Barta's bound for the XY model on a 12-site fragment of the face-centred cubic lattice

For 12 spins 1/2, H = Σ (−SᵢˣSⱼˣ − SᵢʸSⱼʸ) over 20 bonds: 1–3, 1–6, 2–3, 2–6, 3–4, 3–5, 3–6, 3–7, 4–7, 5–7, 6–8, 6–9, 6–10, 7–10, 7–11, 7–12, 8–10, 9–10, 10–11, 10–12. Bound the lowest energy E with total Sᶻ = 0, and the step from E to the lowest energy with Sᶻ = 1.

Bounds are rounded outwards (lower ones down, upper ones up) unless marked “about”, and the stars' minima are rounded down. Errors and the step's range come from the printed bounds.

Every exchange element is −1/2, though the graph has odd loops, so E ≥ min Hψ/ψ for any ψ > 0 on the 924 configurations with 6 spins down. If a counts antiparallel bonds, ψ = 1 has Hψ/ψ = −0.5a. As a is at most 14 and averages 20×2×6×6/(12×11) = 120/11, −7 ≤ E ≤ −5.454.

Take ψ = tᵃ with t = 1.12. Exchanging an antiparallel bond's spins adds −½t^(the change in a) to the diagonal energy. The worst configuration at each a:
a | configurations | down spins of the worst | Hψ/ψ
14 | 56 | {1,2,4,7,8,10} | −½(4 + 10t⁻²) ≥ −5.986
12 | 452 | {3,4,6,7,8,10} | −½(12) ≥ −6.000
10 | 296 | {3,4,5,6,8,9} | −½(6t² + 4) ≥ −5.764
8 | 96 | {1,3,4,5,6,8} | −½(3t⁴ + 4t² + 1) ≥ −5.370
6 | 24 | {1,2,3,4,6,8} | −½(2t⁶ + 4t⁴) ≥ −5.121
So E ≥ −6.000.

For comparison, a star of d bonds with Sᶻ = m has its lowest level at −Δ/4 − ½√((d+1)²/4 + (Δ² − 1)m²) if |m| ≤ (d − 1)/2, where Δ = 0 is the zz coupling. Its polarized states, at Δd/4, lie higher. H is half the sum of the stars of 2 and 6 bonds around every site, with the minima −½√(1.5² − 1×0.5²) and −½√(3.5² − 1×0.5²), so E ≥ ½(−8×0.708 − 4×1.733) = −6.298.

The eigenvector certifies −5.65950 ≤ E ≤ −5.65949. Barta's and Rayleigh's bounds, each optimized, with parameters counted after symmetry and errors relative to that upper end:
  tᵃ (1 parameter): −6.000 (6.0%) and −5.641 (0.33%)
  a factor per bond (2 parameters): −5.824 (2.9%) and −5.645 (0.26%)
  + pairs at distance 2 (5 parameters): −5.737 (1.4%) and −5.65899 (0.0088%)
  + all pairs (5 parameters): −5.737 (1.4%) and −5.65899 (0.0088%)
Rayleigh's best t is about 1.148, and at its unrounded value Barta's bound is about −6.001.

With 5 spins down, such functions give [−5.627, −5.5495]. So by them alone the step lies between −5.627 + 5.65899 = 0.03199 and −5.5495 + 5.737 = 0.1875. That sector's eigenvector certifies [−5.55058, −5.55057], and the two eigenvectors narrow the difference to [0.10891, 0.10893].